BC¹⁰⁺ at a bond length of 1, lowest π state: from a local energy fitted at a few configurations to a proof

An electron moves around two fixed nuclei on the z axis: A, of charge 6, at z = −0.5, and B, of charge 5, at z = 0.5. Its distances are a from A and b from B. E is the lowest level with angular momentum 1 about the z axis. In atomic units, without the constant Coulomb energy between A and B,
  H = −∇²/2 + V, with V = −6/a − 5/b.
A large variational calculation gives E ≈ −9.40695 (computed), and the continuum for this symmetry starts at 0. The task is to prove a lower bound without a basis set.

Use the prolate spheroidal coordinates λ = a + b and μ = a − b, and let p = λ² − μ², so that λ ≥ 1, −1 ≤ μ ≤ 1 and V = 2μ/p − 22λ/p. The lowest state is unique and has no nodes beyond those that its symmetry forces, so it is χ times a function of λ and μ, where χ = x + iy. As ∇²χ = 0, ∇²(χf) = χΔf, where Δf = ∇²f + 2∇χ·∇f/χ. Then
  |∇λ|² = 4(λ² − 1)/p, |∇μ|² = 4(1 − μ²)/p, ∇λ·∇μ = 0, Δλ = 16λ/p, Δμ = −16μ/p.

The local energy of φ = χ exp(−S) is
  W = Hφ/φ = V + ΔS/2 − |∇S|²/2.
For any state ψ of this form, integration by parts gives ⟨ψ|H − W|ψ⟩ = ∫|∇ψ − ψ∇φ/φ|²/2 ≥ 0, so E ≥ inf W (Barta's inequality). Here S must be finite inside the region. It may have cusps, but no kink across a surface, which would add a delta function to W. It is easy to choose the coefficients that maximize the lowest W on a sample of configurations, but that proves nothing, since the optimum tends to push W down wherever it is not sampled. So minimize W numerically to find a counterexample, a simple configuration where W is lower, add it to the sample, and optimize again. The coefficients are rounded one at a time, optimizing the rest again. Rounding can lower W a little. The final bound is a round number just below inf W, and its gap to E comes from the printed numbers. Where W can diverge, the constraint is that its leading coefficient is not negative. Limits are for ε → 0⁺.

Take S = αλ + βμ + γ ln(4 − μ) + δ ln(10 + λ²), for which
  W = 2(4α − 11)λ/p + 2(1 − 4β)μ/p + 4δ(λ² − 1)/(p(10 + λ²)) + 16δλ²/(p(10 + λ²)) − 8δλ²(λ² − 1)/(p(10 + λ²)²) + 8γμ/(p(4 − μ)) − 2γ(1 − μ²)/(p(4 − μ)²) − 2(α + 2δλ/(10 + λ²))²(λ² − 1)/p − 2(1 − μ²)(β − γ/(4 − μ))²/p.
The last two terms of S were picked by scanning about 30 simple ones, with constants sized from the variational wave function. That scan already optimized S over all configurations, and proved E ≥ −9.482 with
  S = 1.694λ + 4.562μ + 17 ln(4 − μ) + ln(10 + λ²).
Here the coefficients are found again from a sample, and the known optimum's gap to E sets how finely to round, and when to stop.

Begin with a sample of typical configurations, drawn at random from the variational wave function and moved to the nearest points of a coarse grid:
  λ = 1.5, μ = −0.5 (0.50 from A): W ≈ −17 + 6α + 2β − 0.48148γ + 1.5985δ − (1.118α + 0.2738δ)² − (0.86603β − 0.19245γ)²
  λ = 2, μ = 0.5 (0.75 from B): W ≈ −11.467 + 4.2667α − 1.0667β + 0.27211γ + 1.317δ − (1.2649α + 0.3614δ)² − (0.63246β − 0.1807γ)²
  λ = 2, μ = −1 (on the axis, 0.50 from A): W = −2α² − 8αδ/7 − 8δ²/49 + 16α/3 + 8β/3 − 8γ/15 + 242δ/147 − 46/3
  λ = 1, μ = −0.5 (between A and B, 0.25 from A): W = −2β² + 8βγ/9 − 8γ²/81 + 32α/3 + 16β/3 − 104γ/81 + 64δ/33 − 92/3
  λ = 2, μ = −0.5 (0.75 from A): W ≈ −12 + 4.267α + 1.067β − 0.2568γ + 1.317δ − (1.265α + 0.3614δ)² − (0.6325β − 0.1405γ)²

Round 1. The best coefficients for the sample are about δ = 0.79, γ = 14.5, β = 4.004 and α = 1.704, and the lowest W in it is then −9.448.
A counterexample is λ = 1, μ = ε − 1 (at A), where
  εW → 4α + 4β − 4γ/5 + 8δ/11 − 12.
With these coefficients that is −0.19, so W → −∞. Add it to the sample.

Round 2. The best coefficients for the sample are about δ = 0.91, γ = 15.9, β = 4.32 and α = 1.695, and the lowest W in it is then −9.453.
A counterexample is λ = 1, μ = −0.96 (between A and B, 0.020 from A), where
  W ≈ −305.102 + 102.0408α + 97.95918β − 19.83113γ + 18.55288δ − (1.414214β − 0.2851237γ)².
With these coefficients that is −9.875. Add it to the sample.

Round 3. The best coefficients for the sample are about δ = 0.9, γ = 16, β = 4.35 and α = 1.695, and the lowest W in it is then −9.454.
A counterexample is λ = 1, μ = 0.5 (between A and B, 0.25 from B), where
  W = −2β² + 8βγ/7 − 8γ²/49 + 32α/3 − 16β/3 + 200γ/147 + 64δ/33 − 28.
With these coefficients that is −9.704. Add it to the sample.

Round 4. The best coefficients for the sample are about δ = 1.04, γ = 16.5, β = 4.438 and α = 1.679, and the lowest W in it is then −9.456.
A counterexample is λ = 1, μ = −0.9 (between A and B, 0.050 from A), where
  W ≈ −125.263 + 42.1053α + 37.8947β − 7.81692γ + 7.6555δ − (1.41421β − 0.288615γ)².
With these coefficients that is −9.702. Add it to the sample.

Round 5. The best coefficients for the sample are about δ = 1.04, γ = 16.7, β = 4.489 and α = 1.679, and the lowest W in it is then −9.457.
A counterexample is λ = 1, μ = −0.8 (between A and B, 0.10 from A), where
  W = −2β² + 5βγ/6 − 25γ²/288 + 200α/9 + 160β/9 − 3275γ/864 + 400δ/99 − 590/9.
With these coefficients that is −9.579. Add it to the sample.

Round 6. The best coefficients for the sample are about δ = 1.03, γ = 17, β = 4.565 and α = 1.681, and the lowest W in it is then −9.460.
A counterexample is λ = 1, μ = 0.4 (between A and B, 0.30 from B), where
  W ≈ −25.238 + 9.5238α − 3.8095β + 0.90388γ + 1.7316δ − (1.4142β − 0.39284γ)².
With these coefficients that is −9.519. Add it to the sample.

Round 7. The best coefficients for the sample are about δ = 0.99, γ = 16.8, β = 4.513 and α = 1.693, and the lowest W in it is then −9.462.
A counterexample is λ = 1.2, μ = −0.7 (0.25 from A), where
  W ≈ −29.263 + 10.105α + 5.8947β − 1.3028γ + 2.2412δ − (0.96245α + 0.20191δ)² − (1.0362β − 0.22047γ)².
With these coefficients that is −9.513. Add it to the sample.

Round 8. The best coefficients for the sample are about δ = 0.97, γ = 17.1, β = 4.59 and α = 1.699, and the lowest W in it is then −9.467.
A counterexample is λ = 1.2, μ = 0.4 (0.40 from B), where
  W ≈ −20 + 7.5α − 2.5β + 0.59317γ + 1.6634δ − (0.82916α + 0.17395δ)² − (1.1456β − 0.31823γ)².
With these coefficients that is −9.498. Add it to the sample.

Round 9. The best coefficients for the sample are about δ = 0.89, γ = 16.9, β = 4.54 and α = 1.721, and the lowest W in it is then −9.472.
A counterexample is λ = 1.5, μ = 0.4 (0.55 from B), where
  W ≈ −15.4067 + 5.74163α − 1.5311β + 0.363282γ + 1.52967δ − (1.0937α + 0.267844δ)² − (0.896564β − 0.249046γ)².
With these coefficients that is −9.492. Add it to the sample.

Round 10. The best coefficients for the sample are about δ = 1.02, γ = 16.9, β = 4.539 and α = 1.691, and the lowest W in it is then −9.473.
A counterexample is λ = 2.2, μ = −0.7 (0.75 from A), where
  W ≈ −11.4483 + 4.04598α + 1.28736β − 0.28452γ + 1.28235δ − (1.32873α + 0.393962δ)² − (0.484234β − 0.103029γ)².
With these coefficients that is −9.488. Add it to the sample.

Round 11. The best coefficients for the sample are about δ = 0.99, γ = 17, β = 4.562 and α = 1.696, and the lowest W in it is then −9.480.
No configuration is much lower now. With S = 1.696λ + 4.562μ + 17 ln(4 − μ) + 0.99 ln(10 + λ²), the inequality W ≥ −9.484, with its denominators cleared, was verified rigorously for all configurations by Bernstein subdivision. That proves E ≥ −9.484, which leaves a gap of 0.077 to the computed E. This bound is worse than the −9.482 that the scan had already proved. Without rounding, the lowest W in the sample could reach −9.478 (computed). So no coefficients can give more than about that, and the rest of the gap needs more terms.